Resonant atoms and molecules on the triangular lattice at filling 1

Each site of the infinite triangular lattice holds any number of atoms a and molecules b, with n = n_a + 2n_b. A site has 6 neighbours.
H = −Σ_⟨ij⟩ K_ij + Σ u_i, with K_ij = a_i†a_j + ½b_i†b_j + h.c. and u = 3n(n − 1) − (3/2)(b†a² + h.c.).
Bound e, the lowest energy per site at mean density ⟨n⟩ = 1.

Bounds and percentage ranges are rounded outwards (lower ends down, upper ends up). Gaps and other percentages come from the printed numbers.

Anderson's bound writes H as a sum of overlapping cluster Hamiltonians h, each at least its lowest level. A chemical potential handles the density: replacing u by v = u + n shifts e by 1. Each h conserves N = Σ n, so small N can be diagonalized (levels at or near the minimum are rounded down, to certified floors). For the tail of large N, h is bounded by a sum of one-site floors, since ±K_ij ≤ n_i + n_j, and b†a² + h.c. ≤ 4n_b + ¼n_a(n_a − 1) gives u ≥ −(45/8)n + (21/8)n².
A bond has h = −K₁₂ + (1/6)(v₁ + v₂). On |b, 0⟩, |a, a⟩, |a², 0⟩ (symmetrized) it is [5/6, 0, −¼√2; 0, 1/3, −2; −¼√2, −2, 4/3]. For N = 0…7 the lowest levels are 0, −0.833, −1.2512, −1.226, −0.752, 0.18, 1.574, 3.435. For whole n the floor is 0.4375n² − (85/48)n ≥ 2n − 97/12 on each end, so h ≥ 2N − 97/6, which is at least −0.1667 from N = 8 on. So e ≥ −1 + 3 × (−1.2512) ≥ −4.754.

Trial states bound e from above. The best Gutzwiller product of one-site states that was found has probabilities P(0), P(1), … ≈ 0.269, 0.496, 0.204, 0.029, 0.002, <0.001, … with |⟨a⟩| = 0.95 and |⟨b⟩| = 0.08. From its unrounded amplitudes, on-site energy 1.62 and hopping −5.487 give e ≤ −3.867. Products of clusters of 2 sites, holding 1/6 of the bonds, give −3.874. Those of 3 sites, holding 1/3 of the bonds, give −3.884.

In the table, a cluster's bonds first have equal weights within a class, each with its share of its ends. Then each u, n and bond gets its own weight. The chemical potential is optimized for every entry. Sectors up to the listed N are certified one by one, on symmetric states, which hold the lowest level by Perron–Frobenius. Gaps from the reweighted bounds to −3.884 are relative to T = 5.49, the size of the hopping energy in the cluster product.
clusters | sites | N ≤ | states in the largest sector | e ≥ (equal) | e ≥ (reweighted) | gap | seconds
bonds | 2 | 18 | 195 | −4.754 | −4.754 | 16% | 0.1
pairs of adjacent bonds | 3 | 13 | 844 | −4.440 | −4.430 | 9.9% | 0.4
triangles | 3 | 13 | 298 | −4.426 | −4.426 | 9.9% | 0.2
two triangles on one bond | 4 | 16 | 7843 | −4.282 | −4.277 | 7.2% | 2

Once averaged over the lattice's symmetries, a state has the same ⟨n⟩, ⟨u⟩ and ⟨K⟩ throughout each class, and reweighting exploits that. The optimum of the equally weighted two triangles on one bond has these uncertified averages:
part | averages | its best share of the class's u or K
α: 2 sites of degree 2 | ⟨n⟩ = 1.00, ⟨u⟩ = 1.312 | 0.28
β: 2 sites of degree 3 | ⟨n⟩ = 1.00, ⟨u⟩ = 1.386 | 0.72
4 bonds α–β | ⟨K⟩ = 1.88 | 0.68
1 bond β–β | ⟨K⟩ = 1.88 | 0.32
After reweighting, ⟨u⟩ = 1.362 on sites and ⟨K⟩ = 1.88 on bonds. Leaving the weights of n, of u or of the bonds unoptimized gives −4.277, −4.282 or −4.280. With all weights free, also making equivalent sites agree on every P(n) up to n = 4 gives −4.276. At the reweighted optimum (−4.277) the 4-site cluster has N = 4, and P(n) ≈ 0.240, 0.539, 0.203, 0.018, <0.001, … on a site of degree 3, against 0.267, 0.498, 0.204, 0.029, 0.002, <0.001, … in the cluster product. Thus −4.276 ≤ e ≤ −3.884, and the Gutzwiller bound is too high by 0.30% to 7.5% of T.

With the hopping scaled by s, using reweighted two triangles on one bond:
s | e ≥ | Gutzwiller e ≤
1/4 | −0.442 | −0.219
1/2 | −1.568 | −1.261
3/4 | −2.888 | −2.521
5/4 | −5.701 | −5.257
3/2 | −7.144 | −6.674
2 | −10.066 | −9.555
As e is concave in s, the true hopping energy at s = 1 is at least (−10.066 + 3.884)/1 = −6.182 and at most (−3.884 + 1.568)/0.5 = −4.632.